Bottom of the lowest band, from local energies, in a rectangular lattice with plane group p2mm

A particle in the infinite continuum has H = −∇² + V, where

V = 0.6 C₁ − 0.4 C₂
C₁ = cos y
C₂ = cos x cos y

The coordinates are the phases bᵢ·r of the cell's reciprocal basis, so ∇² = ∂x² + 2∂y², with energies in units of ħ²b₁²/2m. Reciprocal vectors G = (h, j) have integer entries, and |G|² = h² + 2j². Bound the least energy E₀, which is measured from V's mean.

Bounds are rounded outwards (lower ones down, upper ones up). Percentages come from the printed numbers.

Term by term, V ≥ v = −(0.6×1 + 0.4×1) = −1. To improve on E₀ ≥ −1, write H = (∇ + ∇S)†·(∇ + ∇S) + ε, with S real and periodic. Here ε = V + ∇²S − |∇S|² is the local energy of exp(−S). The first term is nonnegative and annihilates exp(−S), so min ε ≤ E₀ ≤ max ε (Barta).

Build S from C₁ and C₂. Each symmetrized wave C below has −∇²C = tC, so its coefficient in ∇Cᵢ·∇Cⱼ is that in CᵢCⱼ times (tᵢ + tⱼ − t)/2.

wave | t | size at most
C₁ | 2 | 1
C₂ | 3 | 1
C₃ = cos x | 1 | 1
C₄ = cos 2x | 4 | 1
C₅ = cos 2y | 8 | 1
C₆ = cos x cos 2y | 9 | 1
C₇ = cos 2x cos 2y | 12 | 1

C₁² = 1/2 + (1/2) C₅, so |∇C₁|² = 1 − C₅
C₁C₂ = (1/2) C₃ + (1/2) C₆, so ∇C₁·∇C₂ = C₃ − C₆
C₂² = 1/4 + (1/4) C₄ + (1/4) C₅ + (1/4) C₇, so |∇C₂|² = 3/4 + (1/4) C₄ − (1/4) C₅ − (3/4) C₇

For S = s₁C₁ + s₂C₂, ε has mean −s₁² − 0.75 s₂², and its terms include C₁ times 0.6 − 2 s₁ and C₂ times −0.4 − 3 s₂.

The coefficients 0.3 and −2/15 would make ∇²S cancel V. Tuned for a term-by-term estimate, S = 0.3 C₁ − 0.13 C₂ gives
ε = −0.102675 − 0.01 C₂ + 0.078 C₃ − 0.004225 C₄ + 0.094225 C₅ − 0.078 C₆ + 0.012675 C₇.
The waves add up to at most 0.2772 in size, so E₀ ≥ −0.380.

Tuned for the true minimum, S = 0.19 C₁ − 0.14 C₂ gives
ε = −0.0508 + 0.22 C₁ + 0.02 C₂ + 0.0532 C₃ − 0.0049 C₄ + 0.041 C₅ − 0.0532 C₆ + 0.0147 C₇.
At (0, π), ε ≈ −0.240, and subdivision proves −0.264 ≤ ε ≤ 0.25 everywhere.

Since min ε is concave in S, it can be maximized numerically, and then proved by subdivision. The listed waves join S in order of their terms' sizes in the last ε above. The shortfall is measured from the upper end of −0.1039083 ≤ E₀ ≤ −0.1039082, which Ritz's method and a Schur complement give in 508 fully symmetric functions (the ground state is positive, so it has that symmetry).

waves in S | rounded coefficients of C₁, C₂ | E₀ ≥ | relative shortfall | time
C₁ and C₂ | 0.19, −0.15 | −0.263 | 153% | 23 ms
+ C₃, C₆ | 0.25, −0.11 | −0.166 | 60% | 25 ms
+ C₄, C₅, C₇ | 0.29, −0.12 | −0.119 | 15% | 47 ms
+ 7 more from the previous row's ε | 0.30, −0.13 | −0.10480 | 0.86% | 0.1 s
+ 14 more from the previous row's ε | 0.30, −0.13 | −0.103930 | 0.021% | 0.2 s

Add one wave to C₁ and C₂ and optimize again. C₃ with a rounded coefficient of 0.12 gives E₀ ≥ −0.173 (removing 57% of the shortfall), C₄ with −0.011 gives −0.233 (19%), C₅ with 0.015 gives −0.200 (40%), C₆ with −0.013 gives −0.184 (50%) and C₇ with 0.0045 gives −0.232 (19%).

Second-order perturbation theory gives −0.6²×(1/2)/2 − 0.4²×(1/4)/3 ≈ −0.103333, which is provably too high, by about 0.55% of |E₀|.